Five pairs in 10 random-matrix levels, with constant pairing

A grain has 10 twofold levels at ε₁, …, ε₁₀ = 0, 1.1, 1.5, 3, 3.9, 5.8, 6, 6.9, 8.6, 9. With b_i† creating a pair in level i and n_i = b_i†b_i = 0 or 1, H = Σ 2ε_i n_i − Σ G_ij b_i†b_j, where G_ij = 0.8 for all i and j. Bound the lowest energy E of 10 electrons that are all paired (252 states).

Bounds are rounded outwards (lower ones down, upper ones up). Gaps come from the printed numbers.

The best single filling of five levels gives E ≤ 19 − 4 = 15. Second-order perturbation theory lowers that by 0.8²/3.8 + 0.8²/4.2 + 0.8²/5.6 + 0.8²/6 + … (25 terms) ≈ 1.764, to 13.236, which the bounds below show to be over E. ⟨H⟩ is linear in the positive matrix P_ij = ⟨b_i†b_j⟩ of trace 5, and a single pair's energies are ≥ −2.73, 1.09, 2.65, 5.20, …, so E ≥ 5·(−2.73) = −13.65. Yang's cap of 5·6/10 = 3 on P's eigenvalues gives E ≥ 3·(−2.73) + 2·1.09 ≥ −6.01.

Projected BCS gives E ≤ 10.690 and diagonalization gives E ≤ 10.622, a gain of 4.378 on the single filling, and gaps are shares of that. Minimizing ⟨H⟩ under more and more conditions that every state obeys (⪰ 0 marks a Gram matrix) gives lower bounds:
(1) P ⪰ 0, ⟨n_i⟩ ≤ 1 and Σ⟨n_i⟩ = 5 (55 moments, 30 ms): E ≥ −9.783, gap 466%. This optimum has |P(1,2)| = 1.00, above √((1 − ⟨n₁⟩)(1 − ⟨n₂⟩)) = √((1 − 1.00)(1 − 1.00)), which (2) forbids.
(2) Holes, ⟨b_i b_j†⟩ ⪰ 0 (55 moments, 30 ms): E ≥ 5.270, gap 122%.
(3) Positive density matrices for all 45 sets of two levels (100 moments, 0.2 s): E ≥ 5.270, no gain to these digits.
(4) ⟨n_i n_j⟩ ⪰ 0 and Σ_j ⟨n_i n_j⟩ = 5⟨n_i⟩ (100 moments, 0.2 s): E ≥ 10.399, gap 5.1%.
(5) The 20 matrices ⟨m b_i†b_j + (1 − m) b_j b_i†⟩ ⪰ 0, with m = n_k or 1 − n_k and i, j ≠ k (100 moments, 0.2 s): E ≥ 10.399, no gain to these digits.
(6) Both halves of (5) separately, with Σ_(k≠i,j) ⟨n_k b_i†b_j⟩ = 4 P_ij for i ≠ j (460 moments, 0.4 s): E ≥ 10.417, gap 4.7%.
At (5), dropping (2) gives 10.320, (3) gives 6.199 and (4) gives 8.714.

Some of the moments at some of these optima (uncertified), beside the trial states':
optimum | (1) | (2) | (4) | (6) | projected BCS | diagonalization
⟨n₁⟩ | 1.00 | 0.74 | 0.92 | 0.92 | 0.93 | 0.93
⟨n₂⟩ | 1.00 | 0.58 | 0.89 | 0.89 | 0.90 | 0.90
⟨n₃⟩ | 1.00 | 0.52 | 0.88 | 0.88 | 0.88 | 0.88
⟨n₄⟩ | 0.81 | 0.50 | 0.79 | 0.79 | 0.78 | 0.79
⟨n₅⟩ | 0.47 | 0.50 | 0.68 | 0.68 | 0.67 | 0.68
⟨n₆⟩ | 0.21 | 0.50 | 0.26 | 0.26 | 0.27 | 0.26
⟨n₇⟩ | 0.19 | 0.50 | 0.24 | 0.24 | 0.24 | 0.24
⟨n₈⟩ | 0.15 | 0.50 | 0.16 | 0.16 | 0.17 | 0.16
⟨n₉⟩ | 0.09 | 0.36 | 0.09 | 0.09 | 0.09 | 0.09
⟨n₁₀⟩ | 0.08 | 0.30 | 0.08 | 0.08 | 0.08 | 0.08
P(5,1) | 0.68 | 0.36 | 0.12 | 0.13 | 0.14 | 0.13
P(5,4) | 0.62 | 0.50 | 0.19 | 0.19 | 0.22 | 0.21
P(5,6) | 0.31 | 0.50 | 0.31 | 0.31 | 0.27 | 0.28
P(5,7) | 0.30 | 0.50 | 0.30 | 0.30 | 0.26 | 0.27
P(5,10) | 0.20 | 0.39 | 0.14 | 0.15 | 0.16 | 0.16
P's top eigenvalue | 5.00 | 4.39 | 2.01 | 2.01 | 1.99 | 1.98

So E is 10.417 to 10.622, with the lower bound from step (6), whose own certificate isn't printed. Other sectors are bounded by separate runs of step (6) and of the trial states. With levels 5 and 6 blocked by single electrons (energy 3.9 + 5.8) and four pairs in the rest, the total is 16.150 to 16.200. Breaking that pair changes the energy by 5.528 to 5.783, against 1.9 without interaction. With levels 4 and 6 blocked by single electrons (energy 3 + 5.8) and four pairs in the rest, the total is 16.809 to 16.872. Breaking that pair changes the energy by 6.187 to 6.455, against 2.8 without interaction.